Casimir bounds for a Heisenberg magnet on a graph of nine sites and nine bonds

Site i has spin sᵢ and spin vector Sᵢ (ħ = 1). Enclose the lowest eigenvalue E₀ of
  (a) H = 3S₁·S₂ + 3S₁·S₃ + 2S₂·S₄ + 2S₃·S₅ − S₄·S₆ − S₅·S₆ + 2S₆·S₇ − S₇·S₈ + 3S₈·S₉, with all spins 1
  (b) H = 3S₁·S₂ + 4S₁·S₃ + 4S₂·S₄ + S₃·S₅ + 3S₄·S₆ + S₅·S₆ + 4S₆·S₇ + S₇·S₈ + 3S₈·S₉, with spin 1/2 on sites 1, 2, 3, 4, 5, 6, 7 and 9; 5/2 on site 8
  (c) H = 4S₁·S₂ + 4S₁·S₃ + S₂·S₄ + S₃·S₅ + S₄·S₆ + S₅·S₆ + 4S₆·S₇ + 3S₇·S₈ + S₈·S₉, with all spins 1
  (d) H = S₁·S₂ + S₁·S₃ + S₂·S₄ + S₃·S₅ + S₄·S₆ + S₅·S₆ + 2S₆·S₇ + S₇·S₈ + 3S₈·S₉, with all spins 1/2

Bounds are rounded outwards (lower ones down, upper ones up). Percentages come from the rounded numbers as printed.

(a) Giving each term its own lowest eigenvalue, E₀ ≥ −33. Larger blocks can do better, and the addition of angular momenta solves some of them.

If the spins of two groups of sites add up to p ≥ q, the scalar product of their spin vectors is at least −q(p + 1). Allowing stars (a site with some of its neighbours), write H as the sum of the left sides in
  −S₄·S₆ ≥ −1
  −S₅·S₆ ≥ −1
  −S₇·S₈ ≥ −1
  2S₆·S₇ ≥ −2·1·2 = −4
  3S₈·S₉ ≥ −3·1·2 = −6
  S₁·(S₂ + S₃) ≥ −1·3 = −3
  2S₂·(S₁ + S₄) ≥ −2·1·3 = −6
  2S₃·(S₁ + S₅) ≥ −6
The shared terms add up: 1 + 2 = 3 for S₁·S₂, S₁·S₃. So E₀ ≥ −28.

For an upper bound, take the state with
  S₂ + S₃ (spin 2) and S₁ + S₄ + S₅ (spin 3) coupled to spin 1 up, with scalar product −8 and ⟨S₁ᶻ⟩ = ⟨S₄ᶻ⟩ = ⟨S₅ᶻ⟩ = 2/3, ⟨S₂ᶻ⟩ = ⟨S₃ᶻ⟩ = −1/2
  the singlets S₆·S₇ = S₈·S₉ = −2
In a group of sites at its largest spin p, Sᵢ acts as sᵢ/p times the group's spin, and an inner bond gives sᵢsⱼ. The moments follow from a rule: if spins p and q are coupled to total spin S with Sᶻ = S, the first has the mean z component [S(S+1) + p(p+1) − q(q+1)]/(2S + 2). A bond between separate factors of the state gives ⟨Sᵢᶻ⟩⟨Sⱼᶻ⟩. This gives ⟨H⟩ = 3·(−4/3) + 3·(−4/3) + 2·(−4/3) + 2·(−4/3) + 2·(−2) + 3·(−2) = −70/3 ≤ −23.3333.

Hence −28 ≤ E₀ ≤ −23.3333, a gap of 20% of the trial energy's depth below the spectrum's mean (at 0). Numerically (uncertified) E₀ ≈ −25.6110, so the lower bound has 51% of the slack.

(b) Term by term, E₀ ≥ −22.

Allowing stars, write H as the sum of the left sides in
  3S₁·S₃ ≥ −3·(1/2)·(3/2) = −9/4
  S₂·S₄ ≥ −(1/2)·(3/2) = −3/4
  3S₈·S₉ ≥ −3·(1/2)·(7/2) = −21/4
  3S₂·(S₁ + S₄) ≥ −3·(1/2)·2 = −3
  S₃·(S₁ + S₅) ≥ −(1/2)·2 = −1
  2S₆·(S₄ + S₇) ≥ −2·(1/2)·2 = −2
  S₆·(S₄ + S₅ + S₇) ≥ −(1/2)·(5/2) = −5/4
  S₇·(S₆ + S₈) ≥ −(1/2)·4 = −2
Here 3 + 1 = 4 for S₁·S₃; 1 + 3 = 4 for S₂·S₄; 2 + 1 = 3 for S₄·S₆; 2 + 1 + 1 = 4 for S₆·S₇. So E₀ ≥ −35/2 = −17.5.

For an upper bound, take the state with
  S₅ + S₇ (spin 1) and S₆ coupled to spin 1/2 down, with scalar product −1 and ⟨S₅ᶻ⟩ = ⟨S₇ᶻ⟩ = −1/3, ⟨S₆ᶻ⟩ = 1/6
  S₉ and S₈ coupled to spin 2 up, with scalar product −7/4 and ⟨S₈ᶻ⟩ = 7/3, ⟨S₉ᶻ⟩ = −1/3
  the singlets S₁·S₃ = S₂·S₄ = −3/4
This gives ⟨H⟩ = 4·(−3/4) + 4·(−3/4) − 1/2 + 4·(−1/2) + (−1/3)·(7/3) + 3·(−7/4) = −523/36 ≤ −14.5277.

Hence −17.5 ≤ E₀ ≤ −14.5277, a gap of 20% of the trial energy's depth below the spectrum's mean (at 0). Numerically E₀ ≈ −15.7753, so the lower bound has 58% of the slack.

(c) Term by term, E₀ ≥ −40.

Allowing stars, write H as the sum of the left sides in
  S₆·S₇ ≥ −1·2 = −2
  3S₁·(S₂ + S₃) ≥ −3·1·3 = −9
  S₂·(S₁ + S₄) ≥ −1·3 = −3
  S₃·(S₁ + S₅) ≥ −3
  S₆·(S₄ + S₅ + S₇) ≥ −1·4 = −4
  2S₇·(S₆ + S₈) ≥ −2·1·3 = −6
  S₈·(S₇ + S₉) ≥ −3
Here 1 + 1 + 2 = 4 for S₆·S₇; 3 + 1 = 4 for S₁·S₂, S₁·S₃; 2 + 1 = 3 for S₇·S₈. So E₀ ≥ −30.

For an upper bound, take the state with
  S₂ + S₃ (spin 2) and S₁ coupled to spin 1 down, with scalar product −3 and ⟨S₁ᶻ⟩ = 1/2, ⟨S₂ᶻ⟩ = ⟨S₃ᶻ⟩ = −3/4
  S₅ + S₇ + S₉ (spin 3) and S₆ + S₈ (spin 2) coupled to spin 1 up, with scalar product −8 and ⟨S₅ᶻ⟩ = ⟨S₇ᶻ⟩ = ⟨S₉ᶻ⟩ = 2/3, ⟨S₆ᶻ⟩ = ⟨S₈ᶻ⟩ = −1/2
  S₄ᶻ = 1
This gives ⟨H⟩ = 4·(−3/2) + 4·(−3/2) − 3/4 + (−3/4)·(2/3) − 1/2 − 4/3 + 4·(−4/3) + 3·(−4/3) − 4/3 = −103/4 = −25.75.

Hence −30 ≤ E₀ ≤ −25.75, a gap of 17% of the trial energy's depth below the spectrum's mean (at 0). Numerically E₀ ≈ −28.2266, so the upper bound has 58% of the slack.

(d) Term by term, E₀ ≥ −9.

Allowing stars, write H as the sum of the left sides in
  S₆·S₇ ≥ −(1/2)·(3/2) = −3/4
  2S₈·S₉ ≥ −2·(1/2)·(3/2) = −3/2
  S₂·(S₁ + S₄) ≥ −1
  S₃·(S₁ + S₅) ≥ −1
  S₆·(S₄ + S₅ + S₇) ≥ −(1/2)·(5/2) = −5/4
  S₈·(S₇ + S₉) ≥ −1
Here 1 + 1 = 2 for S₆·S₇; 2 + 1 = 3 for S₈·S₉. So E₀ ≥ −13/2 = −6.5.

For an upper bound, take a + b − c, where a = (1,2)(3,5)(6,7)(8,9), b = (1,3)(2,4)(6,7)(8,9), c = (2,4)(3,5)(6,7)(8,9) are products of singlets (↑↓ − ↓↑)/√2, with the free spin up. Between two of them, Sᵢ·Sⱼ is −3/4 or 3/4 times the overlap if their bonds link i to j in an odd or even number of steps, and otherwise 0. So
  ⟨a|H|a⟩ = (3/4)(−1 − 1 − 2 − 3) = −21/4
  ⟨a|b⟩ = 1/4, ⟨a|H|b⟩ = (3/16)(−1 − 1 − 1 − 1 − 2 − 3) = −27/16
  ⟨a|c⟩ = −1/2, ⟨a|H|c⟩ = (−3/8)(−1 − 1 − 1 − 2 − 3) = 3
  ⟨b|H|b⟩ = (3/4)(−1 − 1 − 2 − 3) = −21/4
  ⟨b|c⟩ = −1/2, ⟨b|H|c⟩ = (−3/8)(−1 − 1 − 1 − 2 − 3) = 3
  ⟨c|H|c⟩ = (3/4)(−1 − 1 − 2 − 3) = −21/4
and ⟨H⟩ = [−21/4 + 2·(−27/16) − 2·3 − 21/4 − 2·3 − 21/4]/[1 + 2·(1/4) − 2·(−1/2) + 1 − 2·(−1/2) + 1] = −249/44 ≤ −5.6590.

Hence −6.5 ≤ E₀ ≤ −5.6590, a gap of 15% of the trial energy's depth below the spectrum's mean (at 0). Numerically E₀ ≈ −5.9285, so the lower bound has 68% of the slack.